Sobolev-type inequalities for a three-term power-law potential in four dimensions

(a) A particle in four dimensions has H = −∇² + V with V = 9r⁴ + 9r − 10/r (ħ²/2m = 1). E₀ is its lowest energy. Bound E₀ from below by integrals over the classically allowed region.
(b) E₀ is its lowest energy with angular momentum ℓ = 1. The rest is as in (a).

Bounds are rounded outwards (lower ones down, upper ones up), and integrals are rounded up. Gaps and percentages come from the rounded numbers as printed.

(a) The ground state has no node, so work among radial states. Here ∇²ψ = ψ″ + 3ψ′/r, with weight r³.

On the line, a well −v binds with energy at most κ², where κ^(2p − 1) = Cₚ∫vᵖ, C₁ = 1/2, C₂ = 3/16 and C₃ = 5/36 (Keller's sharp form of Sobolev's inequality). In the variable ln r, H ≥ μ says that the well r²(μ − V) binds with κ ≤ 1. V increases, so for μ = V(R) it is enough that Cₚ∫r^(2p − 1)(μ − V)ᵖ dr over (0, R) is at most 1.

With r = Rs, μ − V = a(1 − s⁴) + b(1 − s) + k(1/s − 1), where a = 9R⁴, b = 9R and k = 10/R. Let Iₚ = ∫r^(2p − 1)(μ − V)ᵖ over (0, R).

I₁ = R²(a/3 + b/6 + k/2) = 3R⁶ + 3R³/2 + 5R. At R = 0.38, with each term rounded up, that is at most 0.01 + 0.083 + 1.9 = 1.993, within the allowed 2, so E₀ ≥ 9·0.38⁴ + 9·0.38 − 10/0.38 > −22.71.

I₂ = R⁴(a²/12 + 13ab/180 + 11ak/84 + b²/60 + bk/15 + k²/12) = 27R¹²/4 + 117R⁹/20 + 165R⁷/14 + 27R⁶/20 + 6R⁴ + 25R²/3. At R = 0.64, with each term rounded up, that is at most 0.032 + 0.106 + 0.519 + 0.093 + 1.007 + 3.414 = 5.171, within the allowed 16/3, so E₀ ≥ 9·0.64⁴ + 9·0.64 − 10/0.64 > −8.36.

I₃ = R⁶(8a³/315 + 12a²b/385 + 68a²k/1365 + 41ab²/3080 + 52abk/1155 + ak²/24 + b³/504 + 3b²k/280 + 3bk²/140 + k³/60) = 648R¹⁸/35 + 8748R¹⁵/385 + 3672R¹³/91 + 29889R¹²/3080 + 2808R¹⁰/77 + 81R⁹/56 + 75R⁸/2 + 243R⁷/28 + 135R⁵/7 + 50R³/3. At R = 0.61, with each term rounded up, that is at most 0.003 + 0.014 + 0.066 + 0.026 + 0.261 + 0.017 + 0.719 + 0.273 + 1.629 + 3.784 = 6.792, within the allowed 36/5, so E₀ ≥ 9·0.61⁴ + 9·0.61 − 10/0.61 > −9.66.

Upper bound. The mean energy of any trial state is at least E₀. The state ψ = e^(−ar) has ⟨rⁿ⁺¹⟩/⟨rⁿ⟩ = (n + 4)/(2a), and kinetic energy a². So ⟨H⟩ = a² + 945/(2a⁴) + 18/a − 20a/3, which has a minimum near a = 4.38, and a = 9/2 gives E₀ ≤ 81/4 + 280/243 + 4 − 30 = −4469/972 < −4.59.

A more flexible state does better. Take ψ = (1 + 6r)φ with φ = e^(−6r), so that ψ′/φ = −36r. Averaging over the normalized φ², ⟨rⁿ⁺¹⟩/⟨rⁿ⟩ = (n + 4)/12, so ⟨1/r⟩ = 4, ⟨r⟩ = 1/3, ⟨r²⟩ = 5/36, ⟨r³⟩ = 5/72, ⟨r⁴⟩ = 35/864, ⟨r⁵⟩ = 35/1296 and ⟨r⁶⟩ = 35/1728. Then
  norm = ⟨36r² + 12r + 1⟩ = 5 + 4 + 1 = 10
  kinetic = ⟨1296r²⟩ = 180
  potential = ⟨324r⁶ + 108r⁵ + 9r⁴ + 324r³ + 108r² − 351r − 120 − 10/r⟩ = 105/16 + 35/12 + 35/96 + 45/2 + 15 − 117 − 120 − 40 = −7349/32
and E₀ ≤ (180 − 7349/32)/10 = −1589/320 < −4.96.

So −8.36 ≤ E₀ ≤ −4.96, a gap of 19% of the kinetic energy (17.9). Numerically (uncertified) E₀ ≈ −5.092. On the same scale the lower bounds −22.71, −8.36 and −9.66 miss it by 98%, 18% and 26%, and the upper bounds −4.59 and −4.96 by 2.8% and 0.74%.

(b) Writing ψ = rYf(r), with Y a spherical harmonic, makes f a radial function in 6 dimensions, with ∇²f = f″ + 5f′/r and weight r⁵.

In the variable ln r, H ≥ μ says that the well r²(μ − V) binds with κ ≤ 2. V increases, so for μ = V(R) it is enough that Cₚ∫r^(2p − 1)(μ − V)ᵖ dr over (0, R) is at most 2^(2p − 1).

With r = Rs, μ − V = a(1 − s⁴) + b(1 − s) + k(1/s − 1), where a = 9R⁴, b = 9R and k = 10/R.

I₁ = R²(a/3 + b/6 + k/2) = 3R⁶ + 3R³/2 + 5R. At R = 0.65, with each term rounded up, that is at most 0.227 + 0.412 + 3.25 = 3.889, within the allowed 4, so E₀ ≥ 9·0.65⁴ + 9·0.65 − 10/0.65 > −7.93.

I₂ = R⁴(a²/12 + 13ab/180 + 11ak/84 + b²/60 + bk/15 + k²/12) = 27R¹²/4 + 117R⁹/20 + 165R⁷/14 + 27R⁶/20 + 6R⁴ + 25R²/3. At R = 1.005, with each term rounded up, that is at most 7.17 + 6.12 + 12.21 + 1.4 + 6.13 + 8.42 = 41.45, within the allowed 128/3, so E₀ ≥ 9·1.005⁴ + 9·1.005 − 10/1.005 > 8.27.

I₃ = R⁶(8a³/315 + 12a²b/385 + 68a²k/1365 + 41ab²/3080 + 52abk/1155 + ak²/24 + b³/504 + 3b²k/280 + 3bk²/140 + k³/60) = 648R¹⁸/35 + 8748R¹⁵/385 + 3672R¹³/91 + 29889R¹²/3080 + 2808R¹⁰/77 + 81R⁹/56 + 75R⁸/2 + 243R⁷/28 + 135R⁵/7 + 50R³/3. At R = 1.005, with each term rounded up, that is at most 20.3 + 24.5 + 43.1 + 10.4 + 38.4 + 1.6 + 39.1 + 9 + 19.8 + 17 = 223.2, within the allowed 1152/5, so E₀ ≥ 9·1.005⁴ + 9·1.005 − 10/1.005 > 8.27.

Upper bound. The state f = e^(−a²r²/2) has ⟨rⁿ⁺²⟩/⟨rⁿ⟩ = (n + 6)/(2a²) and ⟨r⟩ = 15√π/(16a), and kinetic energy 3a². So ⟨H⟩ = 3a² + 108/a⁴ + 135√π/(16a) − 15√π·a/4, which has a minimum near a = 2.41, and a = 5/2 gives E₀ ≤ 75/4 + 1728/625 + 27√π/8 − 75√π/8 = 53787/2500 − 6√π < 10.89.

So 8.27 ≤ E₀ ≤ 10.89, a gap of 15% of the kinetic energy (17.8). Numerically (uncertified) E₀ ≈ 10.673. On the same scale the lower bounds −7.93, 8.27 and 8.27 miss it by 105%, 14% and 14%, and the upper by 1.2%.